Free energy of the Potts lattice gas on the medial trellis lattice

The infinite medial trellis lattice has sites A to E in each cell (x,y). The bonds are A–B, A–B(1,0), A–D(1,−1), A–E(0,−1), B–C, B–C(−1,0), C–D, C–E, D–E, D–E(−1,0) and their translates, where a bare letter means cell 0. Each site is empty (0, with n = 0) or holds a particle a, b or c (n = 1). sᵢⱼ is 1 for two particles of the same species and otherwise 0. The Boltzmann weight has a factor (1/2)^sᵢⱼ for each bond and 8^nᵢ for each site. Z sums these weights on a box of N sites with free boundaries. Bound p = lim (ln Z)/N, which is −βf per site.

Bounds are rounded outwards (lower ones down, upper ones up). Gaps and percentages come from the printed numbers.

Give the states 0, a, b, c independent probabilities (2/23, 7/23, 7/23, 7/23) on every site. By Gibbs–Bogoliubov, p is at least any state's entropy plus its mean log weight, here 1.29852 + 0.55577 ln(1/2) + (21/23) ln 8, so p ≥ 2.8119.

Order the sites by y, then x, then letter, and write the weight as a product of one factor W per site, which depends on that site and on a few earlier ones, its shield. Summing over the last site turns its W into a number R(shield), and so on backwards, so each site multiplies Z by between min R and max R. Moving a positive factor from some sites in one W to their translates in another leaves p unchanged, and can make R more even. Each site is numbered 0, and its shield 1, 2, … is the first k of its list, but always includes those before the semicolon, with which it interacts.
A: D(1,−1), E(0,−1); A(−1,0), C(−1,0), D(2,−1), E(1,−1)
B: A, C(−1,0), A(−1,0); E(−1,0), D(2,−1), E(1,−1)
C: B; E(−1,0), A, D(2,−1), E(1,−1), D(3,−1)
D: C, E(−1,0); D(−1,0), E(−2,0), A, D(2,−1)
E: D, C; A, E(−1,0), D(2,−1), E(1,−1)
Shield states are listed up to permuting the species.

With nothing moved, only the sites that interact with site 0 matter.
A: W = (1/2)^(s₀₁ + s₀₂) · 8^n₀, so R(00) = 1 + 3×8 = 25, R(0a) = R(a0) = 1 + 4 + 2×8 = 21, R(aa) = 1 + 2 + 2×8 = 19, R(ab) = 1 + 2×4 + 8 = 17.
B: W = (1/2)^(s₀₁ + s₀₂ + s₀₃) · 8^n₀, so R(000) = 1 + 3×8 = 25, R(00a) = R(0a0) = R(a00) = 21, R(0aa) = R(a0a) = R(aa0) = 19, R(0ab) = R(a0b) = R(ab0) = 17, R(aaa) = 18, R(aab) = R(aba) = R(abb) = 15, R(abc) = 1 + 3×4 = 13.
C: W = (1/2)^s₀₁ · 8^n₀, so R(0) = 1 + 3×8 = 25, R(a) = 1 + 4 + 2×8 = 21.
D: W = (1/2)^(s₀₁ + s₀₂) · 8^n₀, so R(00) = 1 + 3×8 = 25, R(0a) = R(a0) = 1 + 4 + 2×8 = 21, R(aa) = 1 + 2 + 2×8 = 19, R(ab) = 1 + 2×4 + 8 = 17.
E: W = (1/2)^(s₀₁ + s₀₂) · 8^n₀, so R(00) = 1 + 3×8 = 25, R(0a) = R(a0) = 1 + 4 + 2×8 = 21, R(aa) = 1 + 2 + 2×8 = 19, R(ab) = 1 + 2×4 + 8 = 17.
Hence 17 × 13 × 21 × 17 × 17 ≤ e^(5p) ≤ 25 × 25 × 25 × 25 × 25, and 2.821 ≤ p ≤ 3.219.

At k = 1, move factors from 1 of A to 0 of D; 2 of A to 0 of E; 1 of B to 0 of A; 3 of B to 0 of A; 1 of C to 0 of B; 2 of D to 0 of E; 2 of E to 0 of C; 1 of E to 0 of D and 1,2 of E to 0,1 of D.
A: W = (1/2)^(s₀₁ + s₀₂) · 8^n₀ · (5/4)^(−2n₀ + n₁) · (7/6)^n₂, so R(00) = 1 + 3×128/25 = 409/25, R(0a) = 7/6 + 224/75 + 2×448/75 = 161/10, R(a0) = 5/4 + 16/5 + 2×32/5 = 69/4, R(aa) = 35/24 + 28/15 + 2×112/15 = 2191/120, R(ab) = 35/24 + 2×56/15 + 112/15 = 1967/120.
B: W = (1/2)^(s₀₁ + s₀₂ + s₀₃) · 8^n₀ · (5/4)^(n₁ + n₃) · (5/6)^n₀, so R(000) = 21, R(00a) = R(a00) = 265/12, R(0a0) = 53/3, R(0aa) = R(aa0) = 20, R(0ab) = R(ab0) = 215/12, R(a0a) = 25/16 + 125/48 + 2×125/12 = 25, R(a0b) = 1075/48, R(aaa) = 2275/96, R(aab) = R(aba) = R(abb) = 475/24, R(abc) = 25/16 + 3×125/24 = 275/16.
C: W = (1/2)^s₀₁ · 8^n₀ · (6/5)^(−n₀ + n₁), so R(0) = 1 + 3×20/3 = 21, R(a) = 6/5 + 4 + 2×8 = 106/5.
D: W = (1/2)^(s₀₁ + s₀₂) · 8^n₀ · (4/5)^n₀ · (6/5)^(−n₀ + n₂) · (9/8)^s₀₁, so R(00) = 1 + 3×16/3 = 17, R(0a) = 6/5 + 16/5 + 2×32/5 = 86/5, R(a0) = 1 + 3 + 2×16/3 = 44/3, R(aa) = 6/5 + 9/5 + 2×32/5 = 79/5, R(ab) = 6/5 + 18/5 + 16/5 + 32/5 = 72/5.
E: W = (1/2)^(s₀₁ + s₀₂) · 8^n₀ · (6/7)^n₀ · (5/6)^(n₀ − n₁ − n₂) · (8/9)^s₁₂, so R(00) = 1 + 3×40/7 = 127/7, R(0a) = R(a0) = 6/5 + 24/7 + 2×48/7 = 642/35, R(aa) = 32/25 + 64/35 + 2×256/35 = 3104/175, R(ab) = 36/25 + 2×144/35 + 288/35 = 3132/175.
Hence 161/10 × 275/16 × 21 × 72/5 × 3104/175 ≤ e^(5p) ≤ 2191/120 × 25 × 106/5 × 86/5 × 642/35, and 2.842 ≤ p ≤ 2.987.

Next, arbitrary moved factors are optimized for each side separately, the lower one by a local search. The upper bound is then the Markov entropy decomposition, which replaces the entropy per site by that of a site given its shield. Gaps are relative to Δ = p − 2.6859, the gain over uniformly random states, which is 0.204 at the midpoint of the best bounds.
k | shield states | p ≥ | p ≤ | gap/Δ | time
1 | 32 | 2.859 | 2.934 | 37% | 0.2 s
2 | 35 | 2.862 | 2.925 | 31% | 0.1 s
3 | 75 | 2.877 | 2.906 | 14% | 0.2 s
4 | 255 | 2.8844 | 2.8944 | 4.9% | 0.2 s
5 | 935 | 2.8867 | 2.8921 | 2.6% | 0.7 s
6 | 3,575 | 2.8888 | 2.8905 | 0.83% | 9 s

The Bethe approximation, 2.8942, lies 1.8% of Δ above the best upper bound. At k = 4, the upper bound is 3.219 with nothing moved, 2.9691 with one-site factors, 2.8959 with pairs and 2.8944 with triples, as with all factors.

The local distribution that attains the k = 6 upper bound has, uncertified, ⟨sᵢⱼ⟩ = 0.176 and ⟨nᵢ⟩ = 0.923, against 0.278 and 0.913 in the product state. With the weight 8^(nᵢ) changed to w^(nᵢ), the bounds on p are these.
w | product state ≥ | k = 4 ≥ | k = 4 ≤
3 | 1.962 | 2.0220 | 2.0291
5 | 2.392 | 2.4595 | 2.4684
6 | 2.552 | 2.6222 | 2.6315
8 | 2.811 | 2.8844 | 2.8944
10 | 3.017 | 3.091 | 3.103
15 | 3.397 | 3.475 | 3.487